Local energies for the Bose–Hubbard model on the complete bipartite graph of 2 + 3 sites

The bonds ⟨ij⟩ are 1–3, 1–4, 1–5, 2–3, 2–4, 2–5. N bosons have H = −Σ t(bᵢ†bⱼ + bⱼ†bᵢ) + Σ U nᵢ(nᵢ − 1)/2. Enclose the lowest eigenvalue E₀ for
  (a) N = 3; t = 2; U = −1
  (b) N = 3; t = 1; U = 1 on sites 1, 2 and 2 elsewhere

Bounds are rounded outwards (lower ones down, upper ones up). Percentages come from the rounded numbers as printed.

(a) Use the symmetric wavefunction ψ of the N positions, labelled by the sites' occupations. A hop from a site with n bosons then carries a factor n. No off-diagonal element is positive, so by Perron–Frobenius some ground state is nonnegative and has every symmetry. Up to the site permutations (3 4 5), (1 2) and (3 4), the amplitudes (with their weights) are ψ₁ on 30000 (2), ψ₂ on 21000 (6), ψ₃ on 20100 (18), ψ₄ on 11100 (18), ψ₅ on 10200 (18), ψ₆ on 10110 (36), ψ₇ on 00300 (3), ψ₈ on 00210 (18), ψ₉ on 00111 (6). The weight w counts the configurations that share an amplitude, times N!/Π nᵢ!. H is symmetric for the squared norm Σ wψ², and ⟨H⟩ = Σ wψ(Hψ)/Σ wψ². On the amplitudes, H acts as
  (Hψ)₁ = −3ψ₁ − 18ψ₃
  (Hψ)₂ = −ψ₂ − 6ψ₃ − 12ψ₄
  (Hψ)₃ = −2ψ₁ − 2ψ₂ − ψ₃ − 4ψ₅ − 8ψ₆
  (Hψ)₄ = −4ψ₂ − 4ψ₅ − 8ψ₆
  (Hψ)₅ = −4ψ₃ − 4ψ₄ − ψ₅ − 2ψ₇ − 4ψ₈
  (Hψ)₆ = −4ψ₃ − 4ψ₄ − 4ψ₈ − 2ψ₉
  (Hψ)₇ = −12ψ₅ − 3ψ₇
  (Hψ)₈ = −4ψ₅ − 8ψ₆ − ψ₈
  (Hψ)₉ = −12ψ₆
The row sums are −21, −19, −17, −16, −15, −14, −15, −13, −12, so E₀ ≥ −21 (Gershgorin).

For any positive ψ, the lowest level is a weighted average of the entry-by-entry ratios Hψ/ψ, as the overlap of ψ with that nonnegative ground state shows. So the least ratio is a lower bound (Barta), while ⟨H⟩ is an upper bound. ψ = (6, 5, 4, 4, 4, 3, 4, 3, 3) gives Hψ = (−90, −77, −66, −60, −56, −50, −60, −43, −36), with ratios of about −15, −15.4, −16.5, −15, −14, −16.67, −15, −14.33, −12. The least gives E₀ ≥ −50/3 ≥ −16.6667, and ⟨H⟩ = (−1080 − 2310 − 4752 − 4320 − 4032 − 5400 − 720 − 2322 − 648)/(72 + 150 + 288 + 288 + 288 + 324 + 48 + 162 + 54) = −4264/279 ≤ −15.2831.

ψ = (18, 14, 12, 11, 10, 9, 10, 8, 7) gives Hψ = (−270, −218, −188, −168, −154, −138, −150, −120, −108), with ratios of about −15, −15.57, −15.67, −15.27, −15.4, −15.33, −15, −15, −15.43. The least gives E₀ ≥ −47/3 ≥ −15.6667, and ⟨H⟩ = (−9720 − 18312 − 40608 − 33264 − 27720 − 44712 − 4500 − 17280 − 4536)/(648 + 1176 + 2592 + 2178 + 1800 + 2916 + 300 + 1152 + 294) ≤ −15.3685.

Hence −15.6667 ≤ E₀ ≤ −15.3685, a gap of 2.4% of the trial energy's depth below the best unsymmetrized configuration (at −3). Numerically (uncertified) E₀ ≈ −15.3715, so the lower bound has 99% of the slack.

(b) Now
  (Hψ)₁ = 3ψ₁ − 9ψ₃
  (Hψ)₂ = ψ₂ − 3ψ₃ − 6ψ₄
  (Hψ)₃ = −ψ₁ − ψ₂ + ψ₃ − 2ψ₅ − 4ψ₆
  (Hψ)₄ = −2ψ₂ − 2ψ₅ − 4ψ₆
  (Hψ)₅ = −2ψ₃ − 2ψ₄ + 2ψ₅ − ψ₇ − 2ψ₈
  (Hψ)₆ = −2ψ₃ − 2ψ₄ − 2ψ₈ − ψ₉
  (Hψ)₇ = −6ψ₅ + 6ψ₇
  (Hψ)₈ = −2ψ₅ − 4ψ₆ + 2ψ₈
  (Hψ)₉ = −6ψ₆
The row sums are −6, −8, −7, −8, −5, −7, 0, −4, −6, so E₀ ≥ −8.

ψ = (4, 6, 4, 5, 3, 4, 2, 3, 4) gives Hψ = (−24, −36, −28, −34, −20, −28, −6, −16, −24), with ratios of about −6, −6, −7, −6.8, −6.67, −7, −3, −5.33, −6. The least gives E₀ ≥ −7, and ⟨H⟩ = (−192 − 1296 − 2016 − 3060 − 1080 − 4032 − 36 − 864 − 576)/(32 + 216 + 288 + 450 + 162 + 576 + 12 + 162 + 96) = −6576/997 ≤ −6.5957.

ψ = (13, 19, 14, 17, 10, 14, 5, 9, 13) gives Hψ = (−87, −125, −94, −114, −65, −93, −30, −58, −84), with ratios of about −6.69, −6.58, −6.71, −6.71, −6.5, −6.64, −6, −6.44, −6.46. The least gives E₀ ≥ −47/7 ≥ −6.7143, and ⟨H⟩ = (−2262 − 14250 − 23688 − 34884 − 11700 − 46872 − 450 − 9396 − 6552)/(338 + 2166 + 3528 + 5202 + 1800 + 7056 + 75 + 1458 + 1014) ≤ −6.6287.

Hence −6.7143 ≤ E₀ ≤ −6.6287, a gap of 1.3% of the trial energy's depth below the best unsymmetrized configuration (at 0). Numerically E₀ ≈ −6.6298, so the lower bound has 99% of the slack.